Beyond T2 with three-electron density matrices: cyclic CH₆Si₂ with Si–C at 2.7 Å, (8e, 8o)

The model geometry is C2v, with these bond lengths in Å: each Si–C 1.92; Si1–Si2 2.28; C–H1, C–H2 1.08; Si1–H3, Si1–H4, Si2–H5, Si2–H6 1.46. Angles: H1–C–Si1 118°, H3–Si1–C 116°. Dihedrals: Si2–C–Si1–H3 −114°, H1–C–Si1–Si2 about −113°. From there Si1–C and Si2–C are set to 2.7 Å, with the other exactly given coordinates fixed. H is the Coulomb Hamiltonian of 8 electrons in the 8 natural orbitals of a ¹A₁ CASSCF/6-31G solution, with 16 inner orbitals (7 a₁, 2 a₂, 2 b₁, 5 b₂) kept full. This finite model is defined by its integrals in double precision, and its lower bounds say nothing about the continuum.

Orbitals (C2v labels; main atomic weights):
1 (a₁): σ(C–H); C 2s 48%, H1/H2 1s 43%
2 (b₁): σ(C–H); C 2p 56%, H1/H2 1s 44%
3 (a₁): σ(Si–C); Si 3p 50%, C 2p 38%
4 (b₂): σ(Si–C); C 2p 57%, Si 3p 35%
5 (b₂): σ*(Si–C); Si 3p 44%, C 2p 43%
6 (a₁): σ*(Si–C); Si 3p 44%, C 2p 35%
7 (b₁): σ*(C–H); H1/H2 1s 55%, C 2p 40%
8 (a₁): σ*(C–H); H1/H2 1s 54%, C 2s 27%

The determinant Φ with occupations |22220000⟩ lies at −618.8822 hartree. E is H's lowest singlet eigenvalue, in millihartree (mEh) from there, and −E will be called the correlation energy. How much of the gap that the two-electron conditions leave do the four three-electron conditions close, and which of them matter?

Energy bounds are rounded outwards (lower ones down, upper ones up). The gaps and percentages that follow come from the printed numbers, except the last sentence's shares, which are rounded to add up to 100%.

⟨H⟩ is linear in the one- and two-electron density matrices (the moments), so its minimum under conditions that every state obeys is a lower bound, here certified in interval arithmetic. The minimizing moments are called the optimum. With annihilators a, occupations n = a†a and their total N, ⟨B†B⟩ ≥ 0 for any linear combination B of monomials aa (D), a†a† (Q) or a†a (G). For aaa (T1) or a†aa (T2), the three-electron terms cancel in ⟨B†B + BB†⟩ ≥ 0. The moments are spin-invariant, and obey the sum rules ⟨X(N − 8)⟩ = ⟨XS_z⟩ = 0 for X = 1 or a†a.

Full CI (492 ¹A₁ functions) gives a state Ψ with the leading weights |22220000⟩ 0.831, |22111100⟩ 0.052, |22202000⟩ 0.044, |22020200⟩ 0.030, |22200200⟩ 0.0065, |22002200⟩ 0.0064. Ψ proves E ≤ −139.5719 and is numerically exact, so a lower bound's gap to that is its own slack. With two-electron moments alone:
conditions | E ≥ | gap | gap over −E | seconds
DQG | −162.0 | 22.4281 | 16% | 0.2
DQG+T1 | −146.86 | 7.2881 | 5.2% | 0.3
DQG+T1+T2 | −140.841 | 1.2691 | 0.91% | 2.0

T1 and T2 each ask only that a sum of two squares be positive. With three-electron moments as further unknowns, each square can be held positive alone: ⟨B†B⟩ ≥ 0 for B of type aaa (D3) and a†a†a† (Q3), which add up to T1, and a†aa (E3) and a†a†a (F3), which add up to T2. The sum rules, now also with X = a†a†aa, tie the 56 electron triples to the 28 pairs. The unknowns grow from 352 to 4,488, and the new conditions are matrices of these sizes, by spatial symmetry.
operators | a₁ | a₂ | b₁ | b₂
D3, Q3, spin 1/2 | 52 | 32 | 42 | 42
D3, Q3, spin 3/2 | 12 | 16 | 14 | 14
E3, F3, spin 1/2 | 160 | 96 | 128 | 128
E3, F3, spin 3/2 | 64 | 48 | 56 | 56

Each line below adds some of them to DQG+T1+T2. An eigenvalue is the least value of a condition's mean square over B with coefficients of norm 1, and the last column has those below −10⁻⁵ of the conditions left out, at the optimum found. That optimum is uncertified. Its three-electron moments do not enter ⟨H⟩ and need not be unique, so one violated inequality can sometimes be mended at no cost, even where the whole condition cannot.
added | E ≥ | gap over −E | share of the DQG+T1+T2 gap closed | seconds | eigenvalues
D3 and Q3 | −140.835 | 0.90% | 0.5% | 51 | E3 −0.0077, F3 −0.0078
E3 | −139.962 | 0.28% | 69% | 55 | D3 −0.00003, Q3 −0.0011, F3 −0.0015
F3 | −139.943 | 0.27% | 71% | 55 | D3 −0.0021, Q3 −0.00006, E3 −0.0026
E3 and F3 | −139.7051 | 0.095% | 90% | 66 | D3 −0.00003, Q3 −0.00006
all four | −139.6999 | 0.092% | 90% | 67 | –

With D3 and Q3, the optimum violates F3, for example on orbitals 3, 4 [σ(Si–C)] and 7 [σ*(C–H)]. Take B₁ = a†₄↑a†₄↓a₇↓ and B₂ = a†₃↑a†₃↓a₇↓.
rounded mean of | Ψ | optimum
B₁†B₁ = (1−n₄↑)(1−n₄↓)n₇↓ = n₇↓ − n₄↑n₇↓ − n₄↓n₇↓ + n₄↑n₄↓n₇↓ | 0.0008 | 0.0002
B₂†B₂ = (1−n₃↑)(1−n₃↓)n₇↓ | 0.0006 | 0.0001
B₁†B₂ = n₇↓a†₃↑a†₃↓a₄↓a₄↑ | 0.0002 | 0.0008
In the last column the cross term's size exceeds the Cauchy–Schwarz limit √(0.0002×0.0001) = 0.0001. For B = B₁ − B₂, ⟨B†B⟩ = 0.0002 + 0.0001 − 2×0.0008 = −0.0013, against 0.0010 in Ψ. T2 lets this pass, because the optimum's ⟨BB†⟩ is about 1.7, which makes up for it. Imposing this 2×2 block alone gains next to nothing.

With E3, the optimum violates F3, for example on orbitals 1, 2 [σ(C–H)] and 4 [σ(Si–C)]. Take B₁ = a†₂↑a†₄↑a₁↓, B₂ = a†₁↑a†₄↑a₂↓ and B₃ = a†₁↑a†₂↑a₄↓.
rounded mean of | Ψ | optimum
B₁†B₁ = n₁↓(1−n₂↑)(1−n₄↑) = n₁↓ − n₁↓n₂↑ − n₁↓n₄↑ + n₁↓n₂↑n₄↑ | 0.00096 | 0.00096
B₂†B₂ = (1−n₁↑)n₂↓(1−n₄↑) | 0.00064 | 0.00061
B₃†B₃ = (1−n₁↑)(1−n₂↑)n₄↓ | 0.00025 | 0.00029
B₁†B₂ = −(1−n₄↑)a†₁↑a†₁↓a₂↓a₂↑ | −0.00037 | −0.00069
B₁†B₃ = (1−n₂↑)a†₁↑a†₁↓a₄↓a₄↑ | 0.00006 | 0.00008
B₂†B₃ = −(1−n₁↑)a†₂↑a†₂↓a₄↓a₄↑ | −0.00002 | 0.00043
For B = B₁ + B₂ − B₃, the last column gives ⟨B†B⟩ = 0.00096 + 0.00061 + 0.00029 − 2×0.00069 − 2×0.00008 − 2×0.00043 = −0.00054, against 0.00103 in Ψ. T2 lets this pass, because the optimum's ⟨BB†⟩ is about 0.084, which makes up for it. Imposing this 3×3 block alone gains next to nothing.

With F3, the optimum violates E3, for example on orbitals 4 [σ(Si–C)], 5, 6 [σ*(Si–C)] and 7, 8 [σ*(C–H)]. Take B₁ = a†₇↓a₄↓a₄↑, B₂ = a†₇↓a₅↓a₅↑ and B₃ = a†₆↑a₈↑a₇↑.
rounded mean of | Ψ | optimum
B₁†B₁ = n₄↑n₄↓(1−n₇↓) = n₄↑n₄↓ − n₄↑n₄↓n₇↓ | 0.8731 | 0.8724
B₂†B₂ = n₅↑n₅↓(1−n₇↓) | 0.0537 | 0.0542
B₃†B₃ = (1−n₆↑)n₇↑n₈↑ | 0.0002 | 0.0002
B₁†B₂ = (1−n₇↓)a†₄↑a†₄↓a₅↓a₅↑ | −0.2088 | −0.2091
B₁†B₃ = a†₄↑a†₄↓a₇↓a†₆↑a₈↑a₇↑ = a†₄↑a†₄↓a†₆↑a₈↑a₇↓a₇↑ | 0.0000 | 0.0002
B₂†B₃ = a†₅↑a†₅↓a₇↓a†₆↑a₈↑a₇↑ = a†₅↑a†₅↓a†₆↑a₈↑a₇↓a₇↑ | 0.0000 | −0.0021
For B = B₁ + 4B₂ + 9B₃, the last column gives ⟨B†B⟩ = 0.8724 + 16×0.0542 + 81×0.0002 − 8×0.2091 + 18×0.0002 − 72×0.0021 = −0.0646, against 0.0781 in Ψ. T2 lets this pass, because the optimum's ⟨BB†⟩ is about 6.1, which makes up for it. Imposing this 3×3 block alone gains next to nothing.

The optima can be compared with Ψ. In this selection, n with no arrow counts both spins, and S is an orbital's spin.
rounded mean of | Ψ | all four | DQG+T1+T2 | DQG
n₁ | 1.980 | 1.980 | 1.979 | 1.969
n₂ | 1.974 | 1.974 | 1.973 | 1.967
n₃ | 1.864 | 1.863 | 1.860 | 1.855
n₄ | 1.823 | 1.822 | 1.821 | 1.806
n₅ | 0.168 | 0.168 | 0.170 | 0.174
n₆ | 0.147 | 0.148 | 0.151 | 0.168
n₇ | 0.023 | 0.023 | 0.023 | 0.030
n₈ | 0.022 | 0.022 | 0.023 | 0.031
a†₅↑a†₅↓a₄↓a₄↑ | −0.211 | −0.211 | −0.212 | −0.207
a†₆↑a†₆↓a₃↓a₃↑ | −0.179 | −0.179 | −0.182 | −0.185
a†₆↑a†₆↓a₄↓a₄↑ | −0.078 | −0.078 | −0.074 | −0.071
S₃·S₄ | −0.039 | −0.039 | −0.040 | −0.049
S₅·S₆ | −0.039 | −0.039 | −0.040 | −0.048

So −139.6999 ≤ E ≤ −139.5719. The three-electron conditions divide the gap by about 1.2691/0.1280 = 9.9, for 34 times the run time. What is left is the sum of the certificate's squares in Ψ. In the one found, before rounding, F3 holds 52%, E3 holds 41%, Q3 holds 6% and the others 1%.